Local energies of the spin-½ Ising trimerized chain with a field along x

Each cell n ∈ ℤ has spins aₙ, bₙ and cₙ of length ½ (ħ = 1), and

H = Σₙ [−aᶻₙbᶻₙ − bᶻₙcᶻₙ − 0.5 (cᶻₙaᶻₙ₊₁ + aˣₙ + bˣₙ + cˣₙ)].

Bound the ground-state energy per cell, e, by Barta's inequality with Jastrow functions.

Bounds are rounded outwards (lower ones down, upper ones and ⟨H⟩ up), but a fraction's decimal after ≈ is rounded to the nearest. Gaps come from the printed bounds.

No off-diagonal element in the z basis is positive. The ground state is then nonnegative, so for any ψ > 0, e is an average of the local energy Hψ/ψ per cell over configurations, and at least its minimum. A pattern lists the sites in the order a₁, b₁, c₁, a₂, … and repeats.

For ψ = 1 the local energy is −1.375 on ↑↑↑, −0.625 on ↑↑↓, −0.375 on ↑↓↑, −1 on ↑↑↑↑↑↓ and −1.125 on ↑↑↑↓↓↓, and a search of all patterns finds nothing lower than −1.375.

For ψ = Πₙ u^(2 (aᶻₙbᶻₙ + bᶻₙcᶻₙ)) v^(2 cᶻₙaᶻₙ₊₁), lowering aᶻₙ multiplies ψ by u^(−2bᶻₙ) v^(−2cᶻₙ₋₁); lowering bᶻₙ, by u^(−2aᶻₙ − 2cᶻₙ); lowering cᶻₙ, by u^(−2bᶻₙ) v^(−2aᶻₙ₊₁) (with the values before the move).

pattern | local energy | at u = 3/2, v = 4/3
↑↑↑ | −0.625 − 0.25u⁻² − 0.5u⁻¹v⁻¹ | −0.9861
↑↑↓ | −0.125 − 0.25(u⁻¹v + uv) | −0.8472
↑↓↑ | 0.375 − 0.5uv⁻¹ − 0.25u² | −0.7500
↑↑↑↑↑↓ | −0.375 − 0.125(u⁻² + u⁻¹v + uv) − 0.25u⁻¹v⁻¹ | −0.9167
↑↑↑↓↑↓ | 0.125 − 0.125(u⁻² + u²) − 0.25(u⁻¹v + uv) | −0.9340
↑↑↑↓↓↓ | −0.375 − 0.25u⁻² − 0.5u⁻¹v | −0.9306
↑↓↑↓↑↓ | 0.625 − 0.5uv − 0.25u² | −0.9375

Each piece of the local energy depends on at most three consecutive spins, so a configuration is a path through overlapping words, and the lowest is a cycle. The table shows a few, including the lowest from a search of them all, the pattern ↑↑↑, so e ≥ −71/72 ≈ −0.9861.

For ψ = Πₙ u^(2 (aᶻₙbᶻₙ + bᶻₙcᶻₙ)) v^(2 aᶻₙcᶻₙ) w^(2 (bᶻₙaᶻₙ₊₁ + cᶻₙbᶻₙ₊₁)) t^(2 cᶻₙaᶻₙ₊₁), lowering aᶻₙ multiplies ψ by u^(−2bᶻₙ) v^(−2cᶻₙ) w^(−2bᶻₙ₋₁) t^(−2cᶻₙ₋₁); lowering bᶻₙ, by u^(−2aᶻₙ − 2cᶻₙ) w^(−2cᶻₙ₋₁ − 2aᶻₙ₊₁); lowering cᶻₙ, by u^(−2bᶻₙ) v^(−2aᶻₙ) w^(−2bᶻₙ₊₁) t^(−2aᶻₙ₊₁).

pattern | local energy | at u = 23/15, v = 10/9, w = 23/21, t = 19/15
↑↑↑ | −0.625 − 0.25u⁻²w⁻² − 0.5u⁻¹v⁻¹w⁻¹t⁻¹ | −0.9252
↑↑↓ | −0.125 − 0.25(u⁻¹vw⁻¹t + uvwt) | −0.9254
↑↓↑ | 0.375 − 0.5uv⁻¹wt⁻¹ − 0.25u²w² | −0.9267
↑↑↑↑↑↓ | −0.25 − 0.125(u⁻² + u⁻¹v⁻¹w⁻¹t⁻¹ + u⁻¹v⁻¹w⁻¹t + u⁻¹vw⁻¹t⁻¹ + w⁻² + uvwt) | −0.9058

With words of five spins, the search finds no cycle below the pattern ↑↓↑, so e ≥ −0.9267.

A matrix-product state of bond dimension 16 gives e ≤ −0.8945. Each row below optimizes one factor for every product of z components of its type and of even degree. Distances count places in the order above. The factors printed above were simplified, so a row of the same type can do better. A gap is the distance to −0.8945 as a fraction of |e| ≈ 0.8945.

products | factors | e ≥ | gap | some lowest patterns | ⟨H⟩ in ψ | time
pairs, distance ≤ 1 | 3 | −0.977 | 9.2% | ↑↑↑, ↑↑↑↓↓↓, ↑↓↑↓↑↓ | −0.879 | 0.01 s
pairs, distance ≤ 2 | 6 | −0.926 | 3.5% | ↑↑↑, ↑↑↓, ↓↑↑ | −0.8921 | 0.02 s
pairs, distance ≤ 3 | 9 | −0.913 | 2.1% | ↑↑↑, ↑↑↑↓↑↑↑↑↓, ↑↑↑↓↓↑↑↓↓ | −0.89339 | 0.03 s
pairs, distance ≤ 4 | 12 | −0.909 | 1.6% | ↑↑↑, ↑↑↑↑↓↓, ↑↑↑↓↓↑ | −0.8934 | 0.07 s
pairs, distance ≤ 5 | 15 | −0.908 | 1.5% | ↑↑↑, ↑↑↑↑↓↑, ↑↑↑↑↓↓ | −0.8934 | 0.2 s
pairs, distance ≤ 6 | 18 | −0.907 | 1.4% | ↑↑↑, ↑↑↑↓↓↓ | not computed | 0.5 s
degree ≤ 4, distance ≤ 3 | 12 | −0.909 | 1.6% | ↑↑↑, ↑↑↑↓↑↓, ↑↓↑↓↑↓ | −0.89390 | 0.06 s
degree ≤ 4, distance ≤ 4 | 24 | −0.9024 | 0.88% | ↑↑↑, ↑↑↑↓↑↓, ↑↑↑↓↓↓ | −0.89433 | 0.4 s

So local energies and that state give −0.9024 ≤ e ≤ −0.8945. The lower bound comes from the optimized factors of the row “degree ≤ 4, distance ≤ 4”, by a separate certificate that is not printed. For comparison, locally translation-invariant density matrices on seven spins give e ≥ −0.8971 (0.2 s), a gap of 0.0026, which is 3.0 times narrower than the 0.0079 of local energies. Altogether, with those density matrices, −0.8971 ≤ e ≤ −0.8945.